Choosing moments to bound the energy of thiazole in the Pariser–Parr–Pople model

The molecule is C₃H₃NS, with the SMILES c1cscn1. Its five heavy atoms, numbered in that order, have one π orbital each, and the five bonds are 1–2–3–4–5 and 1–5. The Hamiltonian is H = −t Σ hᵢⱼ + Σ εᵢnᵢ + U Σ nᵢ↑nᵢ↓ + Σ Vᵢⱼ(nᵢ − zᵢ)(nⱼ − zⱼ), where hᵢⱼ = Σσ (c†ᵢσ cⱼσ + h.c.) hops along a bond. Here t = 2.4 eV and U = 11.26 eV. The site energy εᵢ is −8 eV on sulfur 3, −2 eV on nitrogen 5, and 0 elsewhere. The core charge zᵢ is 2 on atom 3, and 1 elsewhere. The geometry is idealized as flat, with bonds of 1.4 Å and regular rings. The last sum has each pair of atoms once. At r Å apart, Vᵢⱼ is Ohno's form U/√(1 + (Ur/14.4)²) rounded to 0.01 eV, which at the shortest distances gives 7.59 eV at 1.40 Å and 5.54 eV at 2.265 Å.

E₀ is the lowest energy of this finite lattice model with six π electrons. Which of 11 families of constraints raise a lower bound on it most cheaply?

Bounds are rounded outwards (lower ones down, upper ones up), and in the table of candidates, shares between 1.5% and 2% are rounded down. Unless stated otherwise, gaps and percentages come from the printed numbers.

The Hückel levels are −9.373, −4.384, −1.696, 2.102 and 3.352 eV, so six free electrons close a shell below a gap of 3.798 eV, at a total of −30.91 eV. With the interaction, the best determinant found gives E₀ ≤ −18.9481 eV, and a numerical eigenvector of spin 0 over 100 determinants gives E₀ ≤ −19.4613 eV. Their difference, 0.5132 eV, serves as the correlation energy.

A ground state makes the matrix ⟨A†B⟩ positive semidefinite for A, B in any list of operators, and has ⟨A†(Σnᵢ − 6)⟩ = 0, so the least ⟨H⟩ under these conditions is a lower bound. The first list has 1, cᵢσ, nᵢ, nᵢ↑nᵢ↓, cᵢ↑cᵢ↓, the spins Sᵢ and their adjoints. Averaging over spin rotations leaves 80 unknown moments, and the bound is −22.6106 eV. No state has the optimal moments found. They make atom 1 empty, single and double with probabilities p₀ = 0.000, p₁ = 0.949 and p₂ = 0.051, for which Cauchy–Schwarz limits √(⟨h₁₂⟩² + ⟨h₁₅⟩²) to √(8p₁)(√p₀ + √p₂) = 0.62, yet they have √(1.342² + 1.327²) = 1.89.

At atom 1 the equations of motion are
  [c₁↑, H] = −2.4c₂↑ − 2.4c₅↑ + 11.26n₁↓c₁↑ + φc₁↑,
  [n₁↓c₁↑, H] = 11.26n₁↓c₁↑ + φn₁↓c₁↑ − 2.4(n₁↓c₂↑ − S⁻₁c₂↓ + c†₂↓c₁↑c₁↓) − 2.4(n₁↓c₅↑ − S⁻₁c₅↓ + c†₅↓c₁↑c₁↓),
where φ = 7.59(n₂ − 1) + 7.59(n₅ − 1) + 5.54(n₃ − 2) + 5.54(n₄ − 1) is the potential of the other atoms.
They suggest some of these 11 candidates, each taken together with adjoints, spin-rotated images and i ↔ j:
- Hubbard operators: nᵢ↓cᵢ↑ on the 5 atoms
- spin-flip hops: c†ᵢ↑cⱼ↓ on the 5 bonds
- triplet pairs: cᵢ↑cⱼ↑ on the 5 bonds
- spin-dressed electrons: Sᶻᵢcⱼ↑ + S⁻ᵢcⱼ↓ on the 5 bonds
- charge-dressed electrons: nᵢcⱼ↑ on the 5 bonds
- pair-dressed holes: c†ⱼ↓cᵢ↑cᵢ↓ on the 5 bonds
- spin-3/2 operators: S⁺ᵢcⱼ↓ on the 5 bonds
- spin twists: Sᵢ×Sⱼ on the 5 bonds
- distant spin dressings: Sᶻᵢcₖ↑ + S⁻ᵢcₖ↓ on the 5 pairs i, k two bonds apart
- distant pair dressings: c†ₖ↓cᵢ↑cᵢ↓ on the 5 pairs i, k two bonds apart
- three-site density matrices: ρ ⪰ 0 on the 5 connected triples

Each round tries every candidate left. The table gives the share of the remaining gap that it closes, and in brackets the moments that it adds. Of those that close at least 2% and a third of the round's largest share, the best per added moment is kept. A row ends when its family is kept. We stop after six rounds. Figures for sets whose bounds aren't printed use unrounded values.

candidate | round 1 | round 2 | round 3 | round 4 | round 5 | round 6
Hubbard operators | 51% (30)
spin-flip hops | <0.1% (45) | 0% (35) | 0% (35) | <0.1% (20) | 0% (15) | 0% (10)
triplet pairs | 0% (10) | 0% (10) | 0% (10) | 0% (5) | 0% (5) | 0% (5)
spin-dressed electrons | 0% (80) | 3% (95) | 49% (140)
charge-dressed electrons | 33% (80) | 91% (95)
pair-dressed holes | 33% (70) | 1% (90) | 21% (140) | 52% (180) | 65% (200)
spin-3/2 operators | 0% (65) | 0% (55) | 0% (50) | 1.5% (20) | 1% (0) | 1% (0)
spin twists | 0% (10) | 0% (10) | 0% (10) | 0% (10) | 0% (10) | 0% (10)
distant spin dressings | 0% (80) | 2% (95) | 16% (150) | 41% (125)
distant pair dressings | 7% (70) | 1% (90) | 9% (145) | 29% (175) | 49% (190) | 42% (95)
three-site density matrices | 89% (370) | 87% (340) | 75% (285) | 66% (225) | 54% (215) | 46% (155)

round | added | moments | largest block | seconds for the kept set | E₀ ≥ | gap/correlation energy
1 | Hubbard operators | 110 | 10 | 0.02 | −20.9930 | 298%
2 | charge-dressed electrons | 205 | 20 | 0.04 | −19.5934 | 26%
3 | spin-dressed electrons | 345 | 30 | 0.07 | −19.5281 | 13%
4 | distant spin dressings | 470 | 40 | 0.1 | −19.5008 | 7.7%
5 | pair-dressed holes | 670 | 50 | 0.3 | −19.4752 | 2.7%
6 | distant pair dressings | 765 | 60 | 0.3 | −19.4694 | 1.6%

The spin-dressed electrons work together with the Hubbard operators: they raise the bound by under 0.001 eV in round 1, but by 0.049 eV in round 2. Once the charge-dressed electrons are in, the gain from three-site density matrices falls from 1.337 eV to 0.099 eV. Leaving one family out of the final set multiplies its gap by 11 (Hubbard operators), 58 (charge-dressed electrons), 3.0 (spin-dressed electrons), 3.0 (distant spin dressings), 2.5 (pair-dressed holes) and 1.72 (distant pair dressings).

Here are some uncertified moments of the optima found, beside the trial state's. Spin correlations are left out where the energy needn't fix them yet.

moment | round 1 | round 2 | round 6 | trial state
⟨n₁⟩ | 0.986 | 0.962 | 0.964 | 0.963
⟨n₂⟩ | 1.283 | 1.298 | 1.300 | 1.300
⟨n₃⟩ | 1.251 | 1.249 | 1.247 | 1.247
⟨n₄⟩ | 1.190 | 1.180 | 1.177 | 1.177
⟨n₅⟩ | 1.292 | 1.310 | 1.311 | 1.312
⟨n₁↑n₁↓⟩ | 0.196 | 0.177 | 0.190 | 0.190
⟨n₂↑n₂↓⟩ | 0.376 | 0.380 | 0.389 | 0.390
⟨n₃↑n₃↓⟩ | 0.354 | 0.343 | 0.352 | 0.353
⟨n₄↑n₄↓⟩ | 0.313 | 0.297 | 0.307 | 0.307
⟨n₅↑n₅↓⟩ | 0.383 | 0.390 | 0.397 | 0.398
⟨h₁₂⟩ | 1.325 | 1.302 | 1.317 | 1.319
⟨h₁₅⟩ | 1.298 | 1.270 | 1.279 | 1.281
⟨h₂₃⟩ | 1.170 | 1.122 | 1.122 | 1.122
⟨h₃₄⟩ | 1.316 | 1.296 | 1.329 | 1.331
⟨h₄₅⟩ | 1.206 | 1.163 | 1.166 | 1.167
⟨S₁·S₂⟩ | – | – | −0.218 | −0.217
⟨S₁·S₅⟩ | – | – | −0.204 | −0.204
⟨S₂·S₃⟩ | – | – | −0.146 | −0.146
⟨S₃·S₄⟩ | – | – | −0.218 | −0.218
⟨S₄·S₅⟩ | – | – | −0.162 | −0.162

With the multipliers checked in interval arithmetic, the families kept give −19.4694 ≤ E₀ ≤ −19.4613 eV.